Sharing the kinetic energy among the terms of the potential −10/√r + 0.5 ln r + r

In the continuum in three dimensions, H = −∇² + V(r) (ħ = 1, mass ½), with V(r) = −10/√r + 0.5 ln r + r. Bound the lowest level E for ℓ = 0, ℓ = 2 and ℓ = 4 by splitting H into three one-term problems. Errors, in brackets, are relative to the kinetic energy.

Bounds are rounded outwards (lower ones down, upper ones up), and the scaled levels ε are rounded down. Errors come from the printed numbers.

Give each term a share x of T = −∇². The lowest level of a sum is at least the sum of the lowest levels, which by scaling are 10^(4/3) ε/x^(1/3) for −10/√r, 0.5[ε − ½ ln(0.5/x)] for 0.5 ln r and x^(1/3) ε for r. Each ε is the level for coefficients of unit size. It depends on λ, where the centrifugal term is (λ² − ¼)/r². Validated node counts bound ε from below. The best shares make ⟨T⟩ equal in the pieces' own ground states. Next, λ²/r² can have its own shares y, so that a piece's kinetic part is proportional to x(−d²/dr² − 1/(4r²)) + yλ²/r², and its own λ is λ√(y/x). The best y make the pieces agree on ⟨1/r²⟩ too. Moments are uncertified, as is a piece's slack, which is its energy in the true state minus its lowest level. Errors are measured from the middle of the true level's interval.

For ℓ = 0, λ = 0.5, and the true level has −8.901315 < E < −8.901314, ⟨T⟩ ≈ 3.93 and ⟨1/r²⟩ ≈ 6.80. With ε = −0.438042, 1.04433 and 2.3381, equal shares give −13.611 + 0.421 + 1.621, or E ≥ −11.57 (68%), and ⟨T⟩ ≈ 13.6, 0.750 and 1.62. Shares 0.8476, 0.0638 and 0.0886 give −9.9721 + 0.0075 + 1.0423, or E ≥ −8.923 (0.55%), with ⟨T⟩ ≈ 3.92, 3.92 and 3.92, and ⟨1/r²⟩ ≈ 6.95, 6.37 and 5.66. With both kinds of share:
term | x | y | own λ | ε | level | ⟨1/r²⟩ | share of slack
−10/√r | 0.82 | 0.8838 | 0.51909 | −0.433168 | −9.9705 | 6.81 | 18%
0.5 ln r | 0.07 | 0.0556 | 0.44561 | 0.999128 | 0.0080 | 6.81 | 4%
r | 0.11 | 0.0606 | 0.37112 | 2.19089 | 1.0497 | 6.81 | 78%
This sums to E ≥ −8.913 (0.30%), so y removes 46% of the error. The radial function exp(−½r/b) has ⟨H⟩ ≈ 0.25/b² − 6.6467/√b + 0.461392 + 0.5 ln b + 3b. At b = 0.252 that is 3.937 − 13.241 − 0.228 + 0.756, so E ≤ −8.77 (3.3%). The radial function exp(−½(r/b)^1.3) has ⟨H⟩ ≈ 0.5889915/b² − 8.274525/√b + 0.232386 + 0.5 ln b + 1.83394b. At b = 0.387 that is 3.932666 − 13.301101 − 0.242279 + 0.709735, so E ≤ −8.90097 (0.0088%).

For ℓ = 2, λ = 2.5, and the true level has −2.1870768 < E < −2.1870767, ⟨T⟩ ≈ 3.09 and ⟨1/r²⟩ ≈ 0.385. With ε = −0.221506, 2.0133 and 4.24818, equal shares give −6.883 + 0.905 + 2.946, or E ≥ −3.04 (28%), and ⟨T⟩ ≈ 6.88, 0.750 and 2.95. Shares 0.608, 0.081 and 0.311 give −5.6331 + 0.5516 + 2.8782, or E ≥ −2.204 (0.55%), with ⟨T⟩ ≈ 3.09, 3.09 and 3.08, and ⟨1/r²⟩ ≈ 0.396, 0.384 and 0.366. With both kinds of share:
term | x | y | own λ | ε | level | ⟨1/r²⟩
−10/√r | 0.487 | 0.6406 | 2.8673 | −0.205657 | −5.63163 | 0.386
0.5 ln r | 0.083 | 0.0804 | 2.4605 | 2.00096 | 0.55154 | 0.385
r | 0.43 | 0.279 | 2.0138 | 3.82967 | 2.89057 | 0.385
This sums to E ≥ −2.1896 (0.082%), so y removes 85% of the error. The radial function r² exp(−½(r/b)^1.4) has ⟨H⟩ ≈ 1.19960756/b² − 5.9250349/√b + 0.5378992 + 0.5 ln b + 3.0941323b. At b = 0.623 that is 3.0907445 − 7.5066625 + 0.3012948 + 1.9276444, so E ≤ −2.186978 (0.0032%).

For ℓ = 4, λ = 4.5, and the true level has 0.83287060 < E < 0.83287061, ⟨T⟩ ≈ 3.23 and ⟨1/r²⟩ ≈ 0.137. With ε = −0.159171, 2.49711 and 5.79442, equal shares give −4.946 + 1.147 + 4.018, or E ≥ 0.21 (19%), and ⟨T⟩ ≈ 4.95, 0.750 and 4.02. Shares 0.459, 0.0775 and 0.4635 give −4.4456 + 0.7825 + 4.4843, or E ≥ 0.821 (0.37%), with ⟨T⟩ ≈ 3.23, 3.23 and 3.22, and ⟨1/r²⟩ ≈ 0.140, 0.138 and 0.133. With both kinds of share:
term | x | y | own λ | ε | level | ⟨1/r²⟩
−10/√r | 0.33 | 0.4805 | 5.4300 | −0.142397 | −4.439454 | 0.137
0.5 ln r | 0.071 | 0.0785 | 4.7317 | 2.5406 | 0.782318 | 0.137
r | 0.599 | 0.441 | 3.8612 | 5.32538 | 4.489103 | 0.137
This sums to E ≥ 0.83196 (0.028%), so y removes 92% of the error. The radial function r⁴ exp(−½(r/b)^1.5) has ⟨H⟩ ≈ 2.09153015/b² − 5.31182261/√b + 0.64090054 + 0.5 ln b + 3.71827582b. At b = 0.805 that is 3.22754547 − 5.92032602 + 0.53244404 + 2.99321204, so E ≤ 0.8328756 (0.00015%).